A one-dimensional mixture of two Bose gases and one Fermi gas with contact repulsion

Spinless particles fill an infinite line, with ħ = 1, total density 1 and pair potentials λc δ(x − x′). We bound the ground-state energy per particle, E, at λ = 0.05, 0.2, 1 and 5.

Species | Density | Mass | c with A | c with B | c with C
A (boson) | 0.3 | 1 | 5 | 1 | 0
B (boson) | 0.5 | 1 | 1 | 4 | 4
C (fermion) | 0.2 | 1 | 0 | 4 | –

Bounds on E and e(γ) are rounded outwards (lower ones down, upper ones up). Gaps come from the printed numbers.

A Lieb–Liniger gas of density n, inverse mass μ and coupling g has the energy density μn³e(γ)/2, with γ = g/(μn). Here e rises from γ at weak coupling to π²/3, and is enclosed from its integral equation, at the unrounded γ. The lowest state of any symmetry is bosonic, so this is a lower bound for any set of species that share μ and g. Split H into such pieces, where the μ's of those that hold a species add to at most its 1/mass, and the g's of those that hold a pair to at most its λc. The pieces' energies add to a lower bound. Like fermions never meet, so their coupling counts as ∞.

λ | Piece | n | μ | g | γ | e(γ) ≥ | Energy
0.05 | AB | 0.8 | 0.45 | 0.05 | 0.139 | 0.1181 | 0.01361
0.05 | BC | 0.7 | 0.36 | 0.15 | 0.595 | 0.4230 | 0.02612
0.05 | A | 0.3 | 0.55 | 0.2 | 1.21 | 0.7388 | 0.00549
0.05 | C | 0.2 | 0.64 | ∞ | ∞ | 3.289 | 0.00842
So E ≥ 0.0536. Unused coupling: BC 0.05.
0.2 | AB | 0.8 | 0.3 | 0.2 | 0.833 | 0.5547 | 0.0426
0.2 | BC | 0.7 | 0.699 | 0.6 | 1.23 | 0.7451 | 0.0893
0.2 | A | 0.3 | 0.7 | 0.8 | 3.81 | 1.544 | 0.0146
0.2 | C | 0.2 | 0.301 | ∞ | ∞ | 3.289 | 0.0040
So E ≥ 0.150. Unused coupling: BC 0.2.
1 | AB | 0.8 | 0.29 | 1 | 4.31 | 1.646 | 0.1222
1 | BC | 0.7 | 0.706 | 3 | 6.07 | 1.928 | 0.2334
1 | A | 0.3 | 0.71 | 4 | 18.8 | 2.693 | 0.0258
1 | C | 0.2 | 0.294 | ∞ | ∞ | 3.289 | 0.0039
So E ≥ 0.385. Unused coupling: BC 1.
5 | AB | 0.8 | 0.45 | 5 | 13.9 | 2.526 | 0.2910
5 | BC | 0.7 | 0.548 | 15 | 39.1 | 2.978 | 0.2799
5 | A | 0.3 | 0.55 | 20 | 121 | 3.183 | 0.0236
5 | C | 0.2 | 0.452 | ∞ | ∞ | 3.289 | 0.0059
So E ≥ 0.600. Unused coupling: BC 5.

From above, a group of species shares one Lieb–Liniger wavefunction, with μ averaged over its particles and g over its pairs. Groups that overlap are independent, and add the mean field λc n n′ for each two of their species. Separate domains divide the line; n is then the density inside one, and its energy is weighted by its share.

λ | Group | Domain (share) | n | μ | g | γ | e(γ) ≤ | Energy
0.05 | A | 1 (1) | 0.3 | 1 | 0.25 | 0.833 | 0.5548 | 0.00749
0.05 | B | 1 (1) | 0.5 | 1 | 0.2 | 0.400 | 0.3030 | 0.01894
0.05 | C | 1 (1) | 0.2 | 1 | ∞ | ∞ | 3.290 | 0.01316
Mean field adds 0.02750, so E ≤ 0.0671.
0.2 | A | 1 (1) | 0.3 | 1 | 1 | 3.33 | 1.436 | 0.0194
0.2 | B | 1 (1) | 0.5 | 1 | 0.8 | 1.60 | 0.9024 | 0.0564
0.2 | C | 1 (1) | 0.2 | 1 | ∞ | ∞ | 3.290 | 0.0132
Mean field adds 0.1100, so E ≤ 0.199.
1 | A | 1 (0.43) | 30/43 | 1 | 5 | 7.17 | 2.062 | 0.1506
1 | C | 1 (0.43) | 20/43 | 1 | ∞ | ∞ | 3.290 | 0.0712
1 | B | 2 (0.57) | 50/57 | 1 | 4 | 4.56 | 1.693 | 0.3257
So E ≤ 0.548.
5 | A | 1 (0.4) | 0.75 | 1 | 25 | 33.3 | 2.930 | 0.2472
5 | C | 1 (0.4) | 0.5 | 1 | ∞ | ∞ | 3.290 | 0.0823
5 | B | 2 (0.6) | 5/6 | 1 | 20 | 24.0 | 2.807 | 0.4873
So E ≤ 0.817.

Method | λ = 0.05 | λ = 0.2 | λ = 1 | λ = 5
E ≥, pieces of one species (0.02 s per λ) | 0.0395 | 0.088 | 0.182 | 0.242
E ≥, pieces of up to two species (0.04 s) | 0.0536 | 0.150 | 0.385 | 0.600
E ≥, pieces of up to three species (0.05 s) | 0.0536 | 0.150 | 0.385 | 0.600
E ≤, all independent | 0.0671 | 0.199 | 0.733 | 2.993
E ≤, one group | 1.6450 | 1.645 | 1.645 | 1.645
E ≤, all apart | 0.1711 | 0.403 | 0.937 | 1.429
E ≤, best grouping | 0.0671 | 0.199 | 0.548 | 0.817
best gap/upper bound | 20% | 25% | 30% | 27%